Certified bond orders and spin correlations of a triangle in the attractive Hubbard model

The three sites have one orbital each, and the three bonds are 1–2–3 and 1–3. The Hamiltonian is H = −t Σ hᵢⱼ + U Σ nᵢ↑nᵢ↓, where hᵢⱼ = Σσ (c†ᵢσ cⱼσ + h.c.) hops along a bond. Here t = 1 and U = −2, so energies are in units of t.

Consider the lowest state of this finite lattice model with three electrons and total spin S = Sᶻ = 1/2, or the equal mixture if there are several. We bound its expectation values of three local operators X, such as h₁₂, n₁↑n₁↓ and S₁·S₂. A bond's order is ⟨hᵢⱼ⟩/2.

Bounds are rounded outwards (lower ones down, upper ones up). Ratios and percentages come from the printed numbers.

The one-electron levels are −2 and 1 (twice), so three free electrons leave an open shell, with one in the two orbitals at 1. A numerical eigenvector of spin 1/2 over nine determinants shows that the lowest doublet has ⟨H⟩ ≤ −4.5187, against −4.4142 for the best determinant found, a correlation energy of 0.1045. So that doublet's ⟨X⟩ lies between the least and greatest values over all moments that obey its ceiling on ⟨H⟩, make ⟨A†B⟩ a positive semidefinite matrix, and have ⟨A†Z⟩ = 0 for Z = Σnᵢ − 3 and the total Sᶻ − 1/2 and S⁺. They are also invariant under the six permutations of the sites that preserve H. A and B run over 1, cᵢσ, nᵢ, nᵢ↑nᵢ↓, cᵢ↑cᵢ↓ and the spins Sᵢ and the families below, together with adjoints, spin-rotated images and i ↔ j.

level | added | moments | ⟨H⟩ ≥ | room under the ceiling | room/correlation energy | seconds for all X
1 | nᵢ↓cᵢ↑ on the 3 sites | 17 | −4.5616 | 0.0429 | 41% | 0.2
2 | c†ⱼ↓cᵢ↑cᵢ↓ on the 3 bonds | 26 | −4.5327 | 0.0140 | 13% | 0.3
3 | nᵢcⱼ↑ on the 3 bonds | 30 | −4.5197 | 0.0010 | 0.96% | 0.3
4 | stationarity conditions, ⟨[H, A†B]⟩ = 0, true of any eigenstate, for A and B of the form cᵢ↑ or nᵢ↓cᵢ↑ | 32 | −4.5197 | 0.0010 | 0.96% | 0.3

Each end of each interval on ⟨X⟩ has its own verified certificate.

X | level 1 | level 2 | level 3 | level 4 | symmetry-averaged trial state
h₁₂ | [0.889, 0.982] | [0.916, 0.972] | [0.9425, 0.9568] | [0.9425, 0.9568] | 0.9505
n₁↑n₁↓ | [0.262, 0.309] | [0.267, 0.295] | [0.2747, 0.2819] | [0.2747, 0.2819] | 0.2779
S₁·S₂ | [−0.054, −0.018] | [−0.050, −0.029] | [−0.0440, −0.0386] | [−0.0440, −0.0386] | −0.0416

A worse trial state raises the ceiling. At level 3 the interval for h₁₂ then grows like this:

ceiling raised by | room | interval | width/√room
0 | 0.0010 | [0.9425, 0.9568] | 0.45
0.001 | 0.0020 | [0.9393, 0.9595] | 0.45
0.003 | 0.0040 | [0.9345, 0.9633] | 0.46
0.01 | 0.0110 | [0.9233, 0.9710] | 0.45

From the first row to the third, the width goes as the room to the power 0.51, near the ½ expected if the least energy at fixed ⟨X⟩ is quadratic in ⟨X⟩.